The best order of 4 unequal parallel dipoles in a linear harmonic trap

4 classical particles move on the x axis: 2 of kind A (moment q = 1, trap energy 2x²) and 2 of kind B (moment q = 3, trap energy 1.5x²). A pair at distance r adds qq′/r³. Find the order in the ground state, and enclose its energy E₀.

Bounds, including the cost of other orders, are rounded outwards (lower ones down, upper ones up), and the closest rival's energy down and its slack up. Percentages come from the printed bounds.

Clusters first. Write each trap energy as kx²/2. The k total 14, so Lagrange's identity bounds the trap energy below by Σ_pairs kk′r²/28, and each pair can be minimized alone.
pair | number | energy | best r | minimum
AA | 1 | (4/7)r² + 1/r³ | 1.213 | 1.4011
AB | 4 | (3/7)r² + 3/r³ | 1.6 | 1.8296
BB | 1 | (9/28)r² + 9/r³ | 2.112 | 2.3891
So E₀ ≥ 11.10. The sum of a triple's three such pair energies has the minimum (certified as below) AAB 6.1675 (×2), BAB 6.7920 (×2). Each pair lies in 2 triples, and dividing the total by 2 gives E₀ ≥ 12.95.

In a fixed order each pair energy is convex in x′ − x, so it lies above its tangent at trial positions, a constant force 3qq′/r⁴. The particles then decouple. With G the net force on one from the others, minimizing kx²/2 − Gx gives E ≥ E_trial − Σ (kx − G)²/(2k) for that whole order. Take BAAB at −1.6, −0.4, 0.4, 1.6. For each later particle, a row gives the distance, the pair energy and the force on that particle.
B₁ | 1.2, 1.736, 4.34 | 2, 0.375, 0.563 | 3.2, 0.275, 0.257
A₂ | 0.8, 1.953, 7.324 | 2, 0.375, 0.563
A₃ | 1.2, 1.736, 4.34
particle | G | kx | slack
B₁ | −5.16 | −4.8 | 0.0216
A₂ | −3.547 | −1.6 | 0.474
A₃ | 3.547 | 1.6 | 0.474
B₄ | 5.16 | 4.8 | 0.0216
The rows' pair energies sum to 2.386 + 2.328 + 1.736, and the trap adds 8.320. The minimum for BAAB is therefore in [13.77, 14.78].

trial for BAAB | lower | upper | gap/E₀
equal spacing 1.1 from −1.65, matched to the equilibrium | 5.6 | 15.5 | 67%
equilibrium rounded to 0.1 | 13.77 | 14.78 | 6.9%
equilibrium rounded to 0.01 | 14.69815 | 14.69894 | 0.0054%
equilibrium rounded to 0.001 | 14.6988787 | 14.6988828 | 2.8×10⁻⁵%
Measured from the final upper bound, the cluster bounds leave 24% and 12%.

The closest rival, ABAB, taken at −1.6, −0.5, 0.6, 1.8, has the unbalanced forces 0.057, 0.535, −0.465, −0.028, so it can't go below its energy less its slack, 18.228 − 0.076 = 18.152. Certifying all 4 orders (up to reflection) at their equilibria, in interval arithmetic, took under 0.01 s.
rank | order | spacings | E, at least
1 | BAAB | 1.21, 0.86, 1.21 | 14.6988819
2 | ABAB | 1.10, 1.08, 1.20 | 18.22
3 | AABB | 0.88, 1.07, 1.47 | 18.44
4 | ABBA | 1.08, 1.34, 1.08 | 22.54
The first equilibrium's energy is at most 14.6988820. So 14.6988819 ≤ E₀ ≤ 14.6988820, and the ground state is BAAB. Any inequivalent order costs at least 3.5 more, about 24% of E₀.